One electron on the bare nuclei of C₅H₁₀ (SMILES C=CCCC)

The 15 nuclei of C₅H₁₀ are fixed by this idealized Z-matrix, in bohr and degrees:
C1
C2 C1 2.55
C3 C2 2.85 C1 124
C4 C3 2.9 C2 111 C1 −120
C5 C4 2.85 C3 111 C2 180
H6 C1 2.05 C2 122 C3 0
H7 C1 2.05 C2 121 C3 180
H8 C2 2.05 C1 119 H6 180
H9 C3 2.05 C2 111 C1 5
H10 C3 2.05 C2 108 C1 120
H11 C4 2.05 C3 110 C2 60
H12 C4 2.05 C3 110 C2 −60
H13 C5 2.05 C4 111 C3 60
H14 C5 2.05 C4 110 C3 180
H15 C5 2.05 C4 111 C3 −60
One nonrelativistic electron in ℝ³ has H = −½Δ − Σ Zᵢ/rᵢ in atomic units. We enclose the deepest levels of this ion, C₅H₁₀³⁹⁺.

Bounds are rounded outwards (lower ones down, upper ones up). Percentages come from the printed numbers.

Near a nucleus Z, the other 14 attract by Φ + U₁ + U₂ + …, where the multipole Uₗ has the angular mean square (Mₗrˡ)²/(2l+1), so M₁ is the field. Its 1s level should be near e = −Z²/2 − Φ. Distances are shown rounded, but all sums use them unrounded.
C1: Φ = 6/2.55 + 6/4.77 + 6/6.77 + 6/9.18 + 2×1/2.05 + 1/3.97 + 1/5.02 + 1/6.04 + 1/6.67 + 1/7.53 + 1/9.96 + 1/10.7 + 1/9.33 ≈ 7.327, so e ≈ −25.327. The fields, 0.92 from C2, 0.26 from C3, 0.24 from H6, 0.24 from H7 and 10 more, combine to M₁ = 1.26; M₂ = 0.447 and M₃ = 0.211.
C2: Φ = 6/2.55 + 6/2.85 + 6/4.74 + 6/7.26 + 1/4.03 + 1/4.01 + 1/2.05 + 1/4.06 + 1/3.99 + 2×1/5.20 + 2×1/7.85 + 1/8.77 ≈ 8.786, so e ≈ −26.786. The fields, 0.92 from C1, 0.74 from C3, 0.27 from C4, 0.24 from H8 and 10 more, combine to M₁ = 0.803; M₂ = 0.495 and M₃ = 0.240.
C3: Φ = 6/4.77 + 6/2.85 + 6/2.9 + 6/4.74 + 1/5.27 + 1/6.63 + 1/4.20 + 2×1/2.05 + 2×1/4.08 + 2×1/5.21 + 1/6.52 ≈ 9.279, so e ≈ −27.279. The fields, 0.74 from C2, 0.71 from C4, 0.27 from C5, 0.26 from C1 and 10 more, combine to M₁ = 0.755; M₂ = 0.278 and M₃ = 0.225.
C4: Φ = 6/6.77 + 6/4.74 + 6/2.9 + 6/2.85 + 1/7.36 + 1/8.43 + 1/5.38 + 1/4.13 + 1/4.07 + 2×1/2.05 + 2×1/4.06 + 1/4.04 ≈ 8.971, so e ≈ −26.971. The fields, 0.74 from C5, 0.71 from C3, 0.27 from C2, 0.24 from H11 and 10 more, combine to M₁ = 0.805; M₂ = 0.261 and M₃ = 0.222.
C5: Φ = 6/9.18 + 6/7.26 + 6/4.74 + 6/2.85 + 1/9.37 + 1/11.0 + 1/8.03 + 1/5.19 + 1/5.20 + 2×1/4.002 + 3×1/2.05 ≈ 7.522, so e ≈ −25.522. The fields, 0.74 from C4, 0.27 from C3, 0.24 from H13, 0.24 from H14 and 10 more, combine to M₁ = 1.09; M₂ = 0.229 and M₃ = 0.200.

Cutting space into disjoint balls and their exterior, with Neumann conditions, lowers every level. For a nucleus alone in a ball of radius d, the slopes of hydrogen's regular s and p solutions at Zd give floors, in units of Z²: C (d = 0.9) has its first two levels above −0.504×36 and −0.183×36; H (d = 0.6) has no level under −2.557. In C3's ball the others attract by at most Σ Z/(distance − 0.9) ≈ 6/3.87 + 6/1.95 + 6/2 + 6/3.84 + 1/4.37 + 1/5.73 + 1/3.30 + 2×1/1.15 + 2×1/3.18 + 2×1/4.31 + 1/5.62, which rounds up to 13.0. The exterior's potential is harmonic, so it is lowest on some ball's surface. For each ball, here are that attraction, the floors under its first two levels, and the floor under the potential on its surface.
ball | others | first | second | surface
C1 | 10.1 | −28.3 | −16.7 | −16.8
C2 | 12.3 | −30.5 | −18.9 | −19.0
C3 | 13.0 | −31.2 | −19.6 | −19.7
C4 | 12.5 | −30.7 | −19.1 | −19.2
C5 | 10.4 | −28.6 | −17.0 | −17.1
H9 (the worst H) | 12.3 | −14.9 | – | −14.0
So at most 5 levels lie under ρ = −19.7, set by C3's surface, and the ground energy is at least −31.2, against −800 for the united atom.

With that count, Temple's lower bound lies about σ²/(−19.7 − e) under the energy of a trial function with variance σ². A plain 1s has σ² ≈ M₁²/Z² + 9M₂²/2Z⁴ + 45M₃²/Z⁶. The factor 1 + Σ Uₗ(1/(lZ²) + r/((l+1)Z)), over l ≤ L, cancels those multipoles and gains about 9M₁²/4Z⁴ + 15M₂²/2Z⁶ + 525M₃²/8Z⁸.
C1: σ² ≈ 1.26²/36 + 0.447²/288 + 0.211²/1037 ≈ 0.045, and with every remainder bounded it is at most 0.046, costing 0.046/5.63 = 0.0082. Polarizing gains 0.0028 + 3.2×10⁻⁵ + 1.7×10⁻⁶, and leaves σ² ≤ 0.0012, 0.00016, 9.1×10⁻⁵ for L = 1, 2, 3.
C2: σ² ≈ 0.803²/36 + 0.495²/288 + 0.240²/1037 ≈ 0.019, and with every remainder bounded it is at most 0.020, costing 0.020/7.09 = 0.0028. Polarizing gains 0.0011 + 3.9×10⁻⁵ + 2.3×10⁻⁶, and leaves σ² ≤ 0.00097, 9.1×10⁻⁵, 2.0×10⁻⁵ for L = 1, 2, 3.
C3: σ² ≈ 0.755²/36 + 0.278²/288 + 0.225²/1037 ≈ 0.016, and with every remainder bounded it is at most 0.017, costing 0.017/7.58 = 0.0022. Polarizing gains 0.00099 + 1.2×10⁻⁵ + 2.0×10⁻⁶, and leaves σ² ≤ 0.00036, 8.0×10⁻⁵, 1.7×10⁻⁵ for L = 1, 2, 3.
C4: σ² ≈ 0.805²/36 + 0.261²/288 + 0.222²/1037 ≈ 0.018, and with every remainder bounded it is at most 0.019, costing 0.019/7.27 = 0.0026. Polarizing gains 0.0011 + 1.1×10⁻⁵ + 1.9×10⁻⁶, and leaves σ² ≤ 0.00034, 8.1×10⁻⁵, 2.0×10⁻⁵ for L = 1, 2, 3.
C5: σ² ≈ 1.09²/36 + 0.229²/288 + 0.200²/1037 ≈ 0.033, and with every remainder bounded it is at most 0.034, costing 0.034/5.82 = 0.0058. Polarizing gains 0.0021 + 8.4×10⁻⁶ + 1.6×10⁻⁶, and leaves σ² ≤ 0.00041, 0.00011, 5.4×10⁻⁵ for L = 1, 2, 3.

Lehmann's method treats the 5 functions together: if (H−λ)(H−ρ) is negative on the span of m of them, m levels lie between λ and ρ. Terms between sites are bounded by Cauchy–Schwarz. This and Ritz's upper bounds take 0.8 s of interval arithmetic. The table has each level's enclosure without polarization, its widths before rounding as L grows, and the best enclosure.
level | near | L=0 | widths at L=1, 2, 3 | best | width/Φ
1 | C3 | [−27.2814, −27.2791] | 5×10⁻⁵, 1×10⁻⁵, 3×10⁻⁶ | [−27.280177, −27.280173] | 4×10⁻⁵%
2 | C4 | [−26.9736, −26.9709] | 5×10⁻⁵, 1×10⁻⁵, 3×10⁻⁶ | [−26.972097, −26.972093] | 4×10⁻⁵%
3 | C2 | [−26.7885, −26.7857] | 0.0001, 1×10⁻⁵, 3×10⁻⁶ | [−26.786881, −26.786877] | 5×10⁻⁵%
4 | C5 | [−25.5278, −25.5219] | 7×10⁻⁵, 2×10⁻⁵, 9×10⁻⁶ | [−25.524017, −25.524007] | 0.0001%
5 | C1 | [−25.3356, −25.3274] | 0.0002, 3×10⁻⁵, 2×10⁻⁵ | [−25.33030, −25.33028] | 0.0003%

The C levels spread over at least 1.94, from C3 up to C1. To more digits C1's e is in [−25.3274599, −25.3274598], so level 5 lies between 0.00282 and 0.00285 below it. The balls' −31.2 was 14% too low.